A stack of six layers of electrons

Fermions with the Coulomb interaction fill parallel planes, each with density 1/(πr_s²) and a neutralizing background in that plane, with no tunnelling. In Hartree units, we bound the ground-state energy per particle, ε, for d = 0.8, 2 and 4.

Layer | Height z | Charge | r_s | Flavours | Principal masses
1 | 0 | −1 | 3 | 2 | 0.5
2 | d | −1 | 2 | 6 | 0.5, 2.5
3 | 2d | −1 | 2 | 1 | 1, 5
4 | 4d | −1 | 2 | 2 | 2, 18
5 | 5d | −1 | 2 | 4 | 1
6 | 7d | −1 | 2 | 4 | 1, 4

Bounds on ε are rounded outwards (lower ones down, upper ones up). Gaps and the trial's gain come from the printed numbers.

A layer with ν flavours has kinetic energy at least t = 1/(ν m r_s²), and its Fermi sea has the exchange energy −8/(3π√ν r_s), with m the masses' geometric mean and exchange reduced by the ellipse. From above, each layer is independently a sea, a polarized sea or a crystal (a polarized determinant of Gaussians on a triangular lattice). Let x be its share of the particles.

Layer | Share x | t | Exchange | Best state | Kinetic | Potential
1 | 4/49 | 0.1111 | −0.200 | sea | 0.1111 | −0.2001
2 | 9/49 | 0.0373 | −0.167 | polarized | 0.2236 | −0.4078
3 | 9/49 | 0.1118 | −0.408 | sea | 0.1118 | −0.4078
4 | 9/49 | 0.0208 | −0.279 | crystal | 0.0997 | −0.4716
5 | 9/49 | 0.0625 | −0.212 | polarized | 0.2500 | −0.4244
6 | 9/49 | 0.0312 | −0.206 | polarized | 0.1250 | −0.4120
So Σxt = 0.0575 and ε ≤ −0.248.

From below (Onsager, Lieb–Narnhofer), smear each charge of layer i, and its background, over a ball of radius Rᵢ, and let zᵢⱼ be the layers' distances. By Newton's theorem that can only lower repulsion. The smeared energy is positive, once the self-energies 3x/(5R) are added. A sheet's potential is −2πn|z|, so unsmearing the backgrounds costs xᵢ⟨|zᵢⱼ + h − h′| − zᵢⱼ⟩/r_s,j² for each ordered pair of layers, h and h′ being heights in their balls. Within a layer that's 18xR/(35r_s²). For hollow shells 3/5 and 18/35 become 1/2 and 2/3.

d = 0.8 | 1 | 2 | 3 | 4 | 5 | 6
R | 1.73 | 1.51 | 1.5 | 1.52 | 1.51 | 1.83
R/r_s | 0.58 | 0.76 | 0.75 | 0.76 | 0.76 | 0.92
self-energy | 0.0283 | 0.0730 | 0.0735 | 0.0725 | 0.0730 | 0.0602
own background | 0.0081 | 0.0357 | 0.0354 | 0.0359 | 0.0357 | 0.0432
The overlap 4–5 (1.52 + 1.51 > 0.8) costs 0.0202, 2–3 (1.51 + 1.5 > 0.8) costs 0.0199, 1–2 (1.73 + 1.51 > 0.8) costs 0.0107, 5–6 (1.51 + 1.83 > 1.6) costs 0.0049 and 3–4 (1.5 + 1.52 > 1.6) costs 0.0027. The remaining overlaps 1–3, 1–4, 2–4, 3–5 and 4–6 together cost 0.0022. So ε ≥ 0.0575 − 0.3805 − 0.1940 − 0.0606, which certifies −0.578.

d = 2 | 1 | 2 | 3 | 4 | 5 | 6
R | 2.41 | 1.84 | 1.94 | 1.93 | 1.93 | 2.16
R/r_s | 0.80 | 0.92 | 0.97 | 0.97 | 0.97 | 1.1
self-energy | 0.0203 | 0.0599 | 0.0568 | 0.0571 | 0.0571 | 0.0510
own background | 0.0112 | 0.0435 | 0.0458 | 0.0456 | 0.0456 | 0.0510
The overlap 4–5 (1.93 + 1.93 > 2) costs 0.0039, 2–3 (1.84 + 1.94 > 2) costs 0.0034 and 1–2 (2.41 + 1.84 > 2) costs 0.0030. The remaining overlaps 1–3 and 5–6 together cost less than 0.0001. So ε ≥ 0.0575 − 0.3022 − 0.2427 − 0.0104, which certifies −0.498.

d = 4 | 1 | 2 | 3 | 4 | 5 | 6
R | 3.1 | 2.1 | 2.2 | 2.2 | 2.2 | 2.2
R/r_s | 1.0 | 1.1 | 1.1 | 1.1 | 1.1 | 1.1
self-energy | 0.0158 | 0.0525 | 0.0501 | 0.0501 | 0.0501 | 0.0501
own background | 0.0145 | 0.0496 | 0.0520 | 0.0520 | 0.0520 | 0.0520
The overlaps 1–2, 2–3 and 4–5 together cost less than 0.0001. So ε ≥ 0.0575 − 0.2687 − 0.2721 − 0.0001, which certifies −0.484.

ε ≥ | d = 0.8 | d = 2 | d = 4
equal shells | −0.609 (R = 1.25) | −0.523 (R = 1.57) | −0.507 (R = 1.77)
unequal shells | −0.607 | −0.520 | −0.505
unequal balls | −0.578 | −0.498 | −0.484
best gap/0.306, the trial's gain over Σxt | 108% | 82% | 77%